Bounds on the strength of the ¹A₁ → ¹B₂ line of H₂NB

H₂NB is planar (yz), with N–B in that order along the twofold axis z. It has N–H = 1.02 Å, N–B = 1.38 Å and ∠HNB = 123°. Ĥ is the Coulomb Hamiltonian of 8 electrons (6 more are frozen) in 9 orbitals: 4a₁² 1b₂² 1b₁² 5a₁² of Hartree–Fock (RHF) in cc-pVDZ, and the 5 virtual combinations closest to the STO-3G space. Its rounded integrals define a finite-basis problem, not the continuum one. Energies are in mEh, with totals counted from E(RHF) = −80.249 Eh. The Fock levels are 4a₁ −715 (60% on N), 1b₂ −698 (58% on N), 1b₁ −466 (85% on N), 5a₁ −332 (94% on B), 2b₂ 212 (91% on B), 2b₁ 283 (85% on B), 6a₁ 510 (55% on H), 3b₂ 636 (52% on H) and 7a₁ 815 (60% on B). Percentages are uncertified weights of orbitals on sets of like atoms and, below, of vectors in excitations i → a of the RHF determinant (only the largest are listed). The active orbitals are then relaxed to minimize the mean energy of the two states below (CASSCF), and keep their names.

ψ₀ is the lowest of 1408 ¹A₁ states and ψ₁ the lowest of 1336 ¹B₂ states (in C₂v), ω above it. Bound T = |⟨ψ₁|Σy|ψ₀⟩|, with the sum over electrons, in bohr, and this component's oscillator strength f = ⅔ωT² (ω in Eh), given sharp floors under the next level of each symmetry. The trial pairs φ₀, φ₁ start from the determinant with RHF's occupations and its best combination of single excitations (rank 0/1), and are improved by configuration interaction up to the given excitation ranks. Bounds are rounded outwards. Widths are taken from the printed bounds; other table entries, intermediate steps and diagnostics use unrounded values.

As an exception, the bounds on f come from the printed ones on T and ω. The sines s₀ and s₁ and the margin e are rounded up, and the percentage after “at least” down.

ψ₁ is 93% 5a₁ → 2b₂. The second levels, rounded down and proved by untimed Cholesky factorizations, are β = 252 for ¹A₁ (89% 5a₁² → 2b₂²) and 427 for ¹B₂ (84% 4a₁ → 2b₂). Filling the highest eigenvalues of y in these orbitals, 1.58, 1.29, 0.02 and 0, with 8 electrons gives ‖Σy‖ ≤ 5.8.

A trial state with mean energy E and spread σ is within an angle tan θ ≤ σ/(β − E) of its target; call the resulting sines s₀ and s₁. Let t = |⟨φ₁|Σy|φ₀⟩|, and let Δ_j = √(‖Σy φ_j‖² − t²) be the size of whatever else the operator makes of φ_j. Splitting each ψ along and across its φ, Cauchy–Schwarz puts T within e = s₁Δ₀ + s₀Δ₁ + s₀s₁‖Σy‖ of t cos θ₀ cos θ₁.

At rank 4/5, tan θ₀ ≤ 26.50/(252 + 85.89) and tan θ₁ ≤ 21.23/(427 − 70.34), so s₀ = 0.0782 and s₁ = 0.0595. There t = 0.9258, Δ₀ = 1.62 (41% 1b₂ → 6a₁ and 34% 4a₁ → 2b₂) and Δ₁ = 1.91 (36% 5a₁² → 2b₂² and 30% 1b₂ 5a₁ → 2b₂ 6a₁). So e = 0.0595×1.62 + 0.0782×1.91 + 0.0782×0.0595×5.8 ≈ 0.273, and T lies between 0.9952×0.9258 − e and 0.9258 + e, in [0.64, 1.20]. Temple's corrections σ²/(β − E) are 2.08 and 1.26, which put ω in [154.9, 158.4] about E₁ − E₀ = 156.24.
trial pair | dimensions | ms | t | Δ₀ | Δ₁ | s₀ | s₁ | T | ω | f
rank 0/1 | 1/6 | 0.3 | 1.130 | 1.75 | 2.05 | 0.866 | 0.857 | [0, 8.8] | [−557, 901] | ≤ 47
rank 2/3 | 73/274 | 4 | 0.9604 | 1.64 | 1.91 | 0.366 | 0.341 | [0, 3.0] | [109, 208] | [0, 1.3]
rank 3/4 | 289/692 | 46 | 0.9546 | 1.64 | 1.89 | 0.332 | 0.239 | [0, 2.5] | [132, 196] | [0, 0.82]
rank 4/5 | 737/1096 | 180 | 0.9258 | 1.62 | 1.91 | 0.0782 | 0.0595 | [0.64, 1.20] | [154.9, 158.4] | [0.04, 0.16]
rank 5/6 | 1144/1288 | 380 | 0.9252 | 1.62 | 1.91 | 0.0552 | 0.0217 | [0.77, 1.08] | [156.0, 157.3] | [0.061, 0.123]
rank 6/7 | 1357/1332 | 570 | 0.9242 | 1.62 | 1.91 | 0.00928 | 0.00389 | [0.899, 0.949] | [156.295, 156.330] | [0.0842, 0.0939]

At rank 6/7, 73% of e comes from the lower state's angle alone; the upper state is 357 below its β, and the lower one 338. T's interval, of first order in the errors, is 5.4% of its middle wide, while ω's, of second order, is 0.022%. This space has no diffuse or outer correlating orbitals, so the real line can lie far from the model's. The starting pair gives f = 0.138, at least 46% too high.

Varying N–B, with new orbitals, rank 6/7 gives:
N–B | upper state | s₀ | s₁ | T | ω
1.20 Å | 93% 5a₁ → 2b₂ | 0.00797 | 0.00324 | [0.879, 0.923] | [155.050, 155.077]
1.38 Å | 93% 5a₁ → 2b₂ | 0.00928 | 0.00389 | [0.899, 0.949] | [156.295, 156.330]
1.60 Å | 92% 5a₁ → 2b₂ | 0.0104 | 0.00501 | [0.831, 0.885] | [156.891, 156.935]
1.90 Å | 90% 5a₁ → 2b₂ | 0.0118 | 0.00673 | [0.610, 0.670] | [149.817, 149.874]
2.20 Å | 86% 5a₁ → 2b₂ | 0.0349 | 0.00522 | [0.26, 0.39] | [134.26, 134.46]

The energy ω is higher at 1.60 Å than at any other value shown.